Proving the ground-state spin of a linear bridge between formally t₂g² and t₂g³ ions as the hopping varies

The cluster has eight orbitals and nine electrons, with model parameters in eV:
- ions A and B: orbitals xz, yz and xy at ε = −6.8, with xy raised by 0.3; U = 4, J = 0.8
- ligand L: orbitals x and y at ε = 0; no interaction
Each atom has Σ εᵢnᵢ + U Σ nᵢ↑nᵢ↓, plus Kanamori's (U − 5J/2)nᵢnⱼ − 2J Sᵢ·Sⱼ + J(c†ᵢ↑c†ᵢ↓cⱼ↓cⱼ↑ + h.c.) for each pair of its orbitals. The hopping −t Σσ (c†ᵢσ cⱼσ + h.c.) has t = 0.9 for A(xz)–L(x), A(yz)–L(y), B(xz)–L(x) and B(yz)–L(y).

Let H(λ) be this Hamiltonian with every hopping multiplied by λ. E(S) is the finite model's lowest energy with nine electrons and total spin S. Which spin is lowest at each point of 0.6 ≤ λ ≤ 1.6?

Lower bounds are rounded down, intervals where the spin is proved are rounded inwards, and those that contain a crossing outwards. Percentages come from the printed intervals.

Values on a grid prove nothing in between, but each E is a minimum of functions linear in λ, and so is concave. It therefore lies above the chord through any two lower bounds, between their points, and below the straight line ⟨H(λ)⟩ of any one trial state, whose slope is that state's hopping energy per unit λ. The lower bounds below come from verified Cholesky factorizations (the numbers of multiplets are 1344 for S = 3/2 and 216 for S = 5/2; 25 s in all), and the lines from the lowest state at each point, rounded upwards.

λ | E(3/2) ≥ | line above E(3/2) | E(5/2) ≥ | line above E(5/2) | other spins ≥
0.6 | −31.2980 | −29.9753 − 2.2042λ | −31.3393 | −29.9947 − 2.2408λ | −31.2456
0.8 | −31.7970 | −29.5771 − 2.7748λ | −31.8320 | −29.7025 − 2.6617λ | −31.7251
0.95 | −32.2427 | −29.2396 − 3.161λ | −32.2492 | −29.5032 − 2.8904λ | −32.1604
0.975 | −32.3224 | −29.181 − 3.2218λ | −32.3219 | −29.4721 − 2.9227λ | −32.2387
1 | −32.4037 | −29.1219 − 3.2817λ | −32.3954 | −29.4417 − 2.9535λ | −32.3186
1.3 | −33.4861 | −28.4143 − 3.9012λ | −33.3270 | −29.1247 − 3.2324λ | −33.3820
1.6 | −34.7234 | −27.8212 − 4.3137λ | −34.3238 | −28.8846 − 3.3994λ | −34.5922

The lines above E(3/2) from λ = 1.3 and 1.6 meet at λ ≈ 1.43782, at a height of −34.0235. The nearest rival chord, under the other spins, is at −33.9380 there and clears both ends too, so S = 3/2 on that whole interval. Between λ = 0.95 and 0.975, the chord under E(3/2) minus the line −29.5032 − 2.8904λ above E(5/2) goes from 0.00638 to −0.00106, which gives S = 5/2 from 0.95 up to 0.971. The points were chosen one at a time, each near the middle of a long stretch that was still open. Using every interval's chords and the lines from its two ends, they decide this much:

point added | proved | share of the range left open
0.6 and 1.6 | S = 5/2 on (0.6, 0.63); S = 3/2 on (1.47, 1.6) | 84%
1 | S = 5/2 on (0.6, 0.67); S = 3/2 on (0.99, 1.16) and (1.36, 1.6) | 52%
0.8 | S = 5/2 on (0.6, 0.89); S = 3/2 on (0.99, 1.16) and (1.36, 1.6) | 30%
1.3 | S = 5/2 on (0.6, 0.89); S = 3/2 on (0.99, 1.6) | 10%
0.95 | S = 5/2 on (0.6, 0.969); S = 3/2 on (0.978, 1.6) | 0.90%
0.975 | S = 5/2 on (0.6, 0.9724); S = 3/2 on (0.9739, 1.6) | 0.15%

The sextet and the quartet cross somewhere in 0.9724 ≤ λ ≤ 0.9739. At λ = 0.975 their lines' slopes are −2.9227 and −3.2218, so raising λ favours the quartet.